Bounds on the charge gap of a C₁₁H₁₁ radical with one hexagon in the Hubbard model

The molecule is C₁₁H₁₁, with the SMILES [CH2]C(=C)C(=C)c1ccccc1. Its 11 carbons, numbered in that order, have one π orbital each, and the 11 bonds are 1–2–3, 4–5, 6–7–8–9–10–11, 2–4, 4–6 and 6–11. The Hamiltonian is H = −t Σ hᵢⱼ + U Σ nᵢ↑nᵢ↓, where hᵢⱼ = Σσ (c†ᵢσ cⱼσ + h.c.) hops along a bond. Here t = 1 and U = 3, so energies are in units of t.

E(N) is the lowest energy of this finite lattice model with N π electrons and any spin. We bound Δ = E(12) + E(10) − 2E(11), the model's ionization energy less its electron affinity.

Bounds are rounded outwards (lower ones down, upper ones up). Differences and percentages come from the printed numbers.

The Hückel levels are ±2.251, ±1.795, ±1.161, ±1, ±0.603 and 0, so 11 free electrons leave an open shell, with one in the orbital at 0. Atom by atom, the frontier orbital is (0.71, 0, −0.71, 0, 0, 0, 0, 0, 0, 0, 0) at 0. The graph is bipartite, so particle–hole symmetry gives E(12) = E(10) + 3.

energy | N = 10 | N = 11 | N = 12 | second difference
free electrons | −13.620 | −13.620 | −13.620 | 0.000
least interaction energy | 0 | 0 | 3 | 3
best determinant found (upper bounds) | −7.163 | −6.443 | −4.163 | 1.560
Lanczos vector (upper bounds) | −8.262 | −7.562 | −5.262 | 1.600

The Lanczos vectors have spins 0, 1/2 and 0. To prove Δ > 0, lower bounds on E(10) and E(12) must add up to more than 2×(−7.562) = −15.124. For each N we minimize ⟨H⟩ over moments for which ⟨A†B⟩ is a positive semidefinite matrix and ⟨A†(Σnᵢ − N)⟩ = 0, averaging over the four permutations of the atoms that preserve H, and verify the dual solution in interval arithmetic. For N = 11 every multiplet has a member with total Sᶻ = ½, so that is fixed too. Rung 0 draws A and B from 1, cᵢσ, nᵢ, nᵢ↑nᵢ↓, cᵢ↑cᵢ↓ and the spins Sᵢ, and each later rung adds a family, all together with adjoints, spin-rotated images and i ↔ j.

rung | added | most moments | seconds | E(10) ≥ | E(11) ≥ | E(12) ≥ | Δ ≥ | Δ ≤
0 | – | 269 | 0.6 | −13.620 | −13.620 | −10.620 | −9.116 | 13.716
1 | nᵢ↓cᵢ↑ on the 11 atoms | 362 | 0.7 | −9.373 | −8.233 | −6.373 | −0.622 | 2.942
2 | Sᶻᵢcⱼ↑ + S⁻ᵢcⱼ↓ on the 11 bonds | 676 | 1.9 | −8.835 | −7.839 | −5.835 | 0.454 | 2.154
3 | Sᶻᵢcₖ↑ + S⁻ᵢcₖ↓ on the 14 pairs i, k two bonds apart | 1332 | 8.0 | −8.677 | −7.716 | −5.677 | 0.770 | 1.908
4 | c†ᵢσ cⱼσ′ and cᵢσ cⱼσ′ on the 11 bonds | 1686 | 15 | −8.671 | −7.713 | −5.671 | 0.782 | 1.902
5 | c†ⱼ↓cᵢ↑cᵢ↓ on the 11 bonds | 2295 | 31 | −8.611 | −7.695 | −5.611 | 0.902 | 1.866
6 | nᵢcⱼ↑ on the 11 bonds | 3044 | 64 | −8.533 | −7.657 | −5.533 | 1.058 | 1.790

Rung 2 is the first to prove Δ > 0. By the last, 11 electrons are favoured over both 10 and 12 for every chemical potential between −7.562 + 8.533 = 0.971 and −5.533 + 7.562 = 2.029. The last brackets on the three energies are 0.271, 0.095 and 0.271 wide, which makes that on Δ 0.732 wide, or 46% of the trial states' |Δ|.

Rung 5 gives these bounds when it is told less about the sector.

rung 5 with | E(10) ≥ | E(11) ≥ | E(12) ≥ | Δ ≥ | Δ ≤
no condition on Sᶻ | −8.611 | −7.705 | −5.611 | 0.902 | 1.886
only ⟨Σnᵢ⟩ = N | −8.611 | −7.705 | −5.611 | 0.902 | 1.886

These are some of the last rung's uncertified moments, with the symmetry-averaged trial states' in brackets.

moment | N = 10 | N = 11 | N = 12
⟨n₁⟩ | 0.869 (0.669) | 1.000 (1.000) | 1.131 (1.331)
⟨n₂⟩ | 0.881 (0.788) | 1.000 (1.000) | 1.119 (1.212)
⟨n₄⟩ | 0.892 (0.961) | 1.000 (1.000) | 1.108 (1.039)
⟨n₅⟩ | 0.894 (0.938) | 1.000 (1.000) | 1.106 (1.062)
⟨n₆⟩ | 0.916 (0.995) | 1.000 (1.000) | 1.084 (1.005)
⟨n₇⟩ | 0.929 (0.994) | 1.000 (1.000) | 1.071 (1.006)
⟨n₈⟩ | 0.946 (0.998) | 1.000 (1.000) | 1.054 (1.002)
Σ⟨nᵢ↑nᵢ↓⟩ | 1.042 (1.235) | 1.385 (1.437) | 2.042 (2.235)

For other values of U rung 5 gives:

U | E(10) | E(11) | E(12) | Δ ≥ | trial Δ | Δ ≤
1 | [−11.466, −11.447] | [−11.217, −11.199] | [−10.466, −10.447] | 0.466 | 0.504 | 0.540
2 | [−9.792, −9.670] | [−9.254, −9.185] | [−7.792, −7.670] | 0.786 | 1.030 | 1.168
4 | [−7.738, −7.280] | [−6.477, −6.295] | [−3.738, −3.280] | 1.114 | 2.030 | 2.394
8 | [−5.760, −5.151] | [−3.745, −3.563] | [2.240, 2.849] | 3.606 | 4.824 | 5.188
16 | [−4.369, −3.755] | [−1.937, −1.851] | [11.631, 12.245] | 10.964 | 12.192 | 12.364